The saturation field of the Kondo–Heisenberg model on the chain

Spin-½ electrons move on an infinite one-dimensional lattice. Each site i also has a localized spin ½, labelled i′. The bonds are j–(j+1). Each site has two bonds.

  H = Σ_bonds [−t T_ij + J′ S_i′·S_j′] + Σ_sites J_K S_i·S_i′,

with T_ij = Σ_σ (c†_iσ c_jσ + h.c.) and S_i the spin at i. Here t = 1, J′ = 0.5 and J_K = −4. There is n = 1 electron per site. A field adds −ω times the total Sᶻ. What is the least ω = ω_c at which the state with all spins up is a ground state?

Bounds are rounded outwards (lower ones down, upper ones up), and Lanczos's values of Δ up. Percentages come from the printed bounds.

A lower bound on ω_c. The polarized state cannot hop, and is an eigenstate of H with energy −0.875 per site. If one flipped spin changes H by Δ, a dilute gas of them wins for ω < −Δ. Apply 2 S⁻_i + S⁻_i′, summed over the cells R with phase exp(ikR) at k = π. Lanczos's recursion from this state has the diagonal elements 0.2, 118/35, 62/63, 278/99, 190/143 and squared couplings 8.96, 180/49, 308/81, 468/121. Two vectors give Δ = 25/14 − √(12321/4900 + 8.96) ≤ −1.6016, and further ones −1.9793, −2.1042 and −2.1509.
A larger basis has every configuration, up to translation, that H reaches in a few steps from a flip within one site. With 26 of them, the lowest Δ is about 0.000 at k = 0, −0.168 at π/6, −0.618 at π/3, −1.194 at π/2, −1.717 at 2π/3, −2.069 at 5π/6 and −2.192 at π. At k = π the proved bounds are:
steps | configurations | ω_c is at least
1 | 4 | 1.6736
2 | 6 | 2.0000
3 | 8 | 2.1093
4 | 10 | 2.1531
6 | 14 | 2.1819
9 | 20 | 2.1902
12 | 26 | 2.1915
The flip can also fall apart. A hole at k = π changes H by at most −1.0000, and a distant down electron at k = 0 by at most −1.0000, so ω_c ≥ 2, which is no better.

An upper bound. Spread the terms of one cell of H − ωSᶻ over equivalent places in a cluster operator h. The whole is then a positive sum of symmetric copies of h, so if all spins up is lowest in each, it is an exact ground state. The table has the least ω for which this was proved, with each type of term's total shared equally and with the shares optimized.
row | sites | bonds | equal weights | optimized | excess over 2.1915 | seconds
(a) | 0 1 | 1 | 2.595 | 2.595 | 18% | <0.1
(b) | 0 1 2 | 2 | 2.711 | 2.441 | 11% | 0.1
(c) | 0 1 2 3 | 3 | 2.708 | 2.360 | 7.7% | 0.6

Row (a), with sites numbered from 1 as listed, has bonds 12. At ω = 2.6, take
  h = −T_12 − 4(S_1·S_1′ + S_2·S_2′)/2 + 0.5 S_1′·S_2′ − 2.6(Sᶻ_1 + Sᶻ_2)/2 − 2.6(Sᶻ_1′ + Sᶻ_2′)/2.
All spins up has −3.475. With Sᶻ lower by ½, 1, 3/2, … the lowest levels exceed that by about 0.15, 0.003, 1.25, 0.77, 2.55, 2.60, 4.05, 5.20. So ω_c ≤ 2.6. The table's 2.595 has a separate certificate, not shown, with less rounded coefficients.

Row (b) has bonds 12 23. At ω = 2.45, take
  h = −(T_12 + T_23)/2 − 1.243(S_1·S_1′ + S_3·S_3′)/2 − 2.757 S_2·S_2′ + 0.5(S_1′·S_2′ + S_2′·S_3′)/2 − 1.385(Sᶻ_1 + Sᶻ_3)/2 − 1.065 Sᶻ_2 − 0.954(Sᶻ_1′ + Sᶻ_3′)/2 − 1.496 Sᶻ_2′.
All spins up has −3.325. The levels exceed that by about 0.07, 0.003, 0.40, 0.36, 0.76, 0.79, 1.11, 1.31, 2.65, 3.03, 4.15, 4.90. So ω_c ≤ 2.45. The table's 2.441 has a separate certificate.

Row (c) has bonds 12 23 34. At ω = 2.36, take
  h = −0.5(T_12 + T_34)/2 − 0.5 T_23 − 0.421(S_1·S_1′ + S_4·S_4′)/2 − 3.579(S_2·S_2′ + S_3·S_3′)/2 + 0.687(S_1′·S_2′ + S_3′·S_4′)/2 − 0.187 S_2′·S_3′ − 0.707(Sᶻ_1 + Sᶻ_4)/2 − 1.653(Sᶻ_2 + Sᶻ_3)/2 − 0.83(Sᶻ_1′ + Sᶻ_4′)/2 − 1.53(Sᶻ_2′ + Sᶻ_3′)/2.
All spins up has −3.235. The levels exceed that by about 0.04, 0.0001, 0.15, 0.20, 0.36, 0.42, 0.58, 0.65, 1.08, 1.39, 2.05, 2.36, 3.04, 3.31, 4.12, 4.72. So ω_c ≤ 2.36.

Row (c) is best, and equal weights reach only 2.595. Result: 2.1915 ≤ ω_c ≤ 2.36. So no larger complex can lie more than 0.1685 per flip below the best of the trial states. The upper bound comes from row (c), as worked above.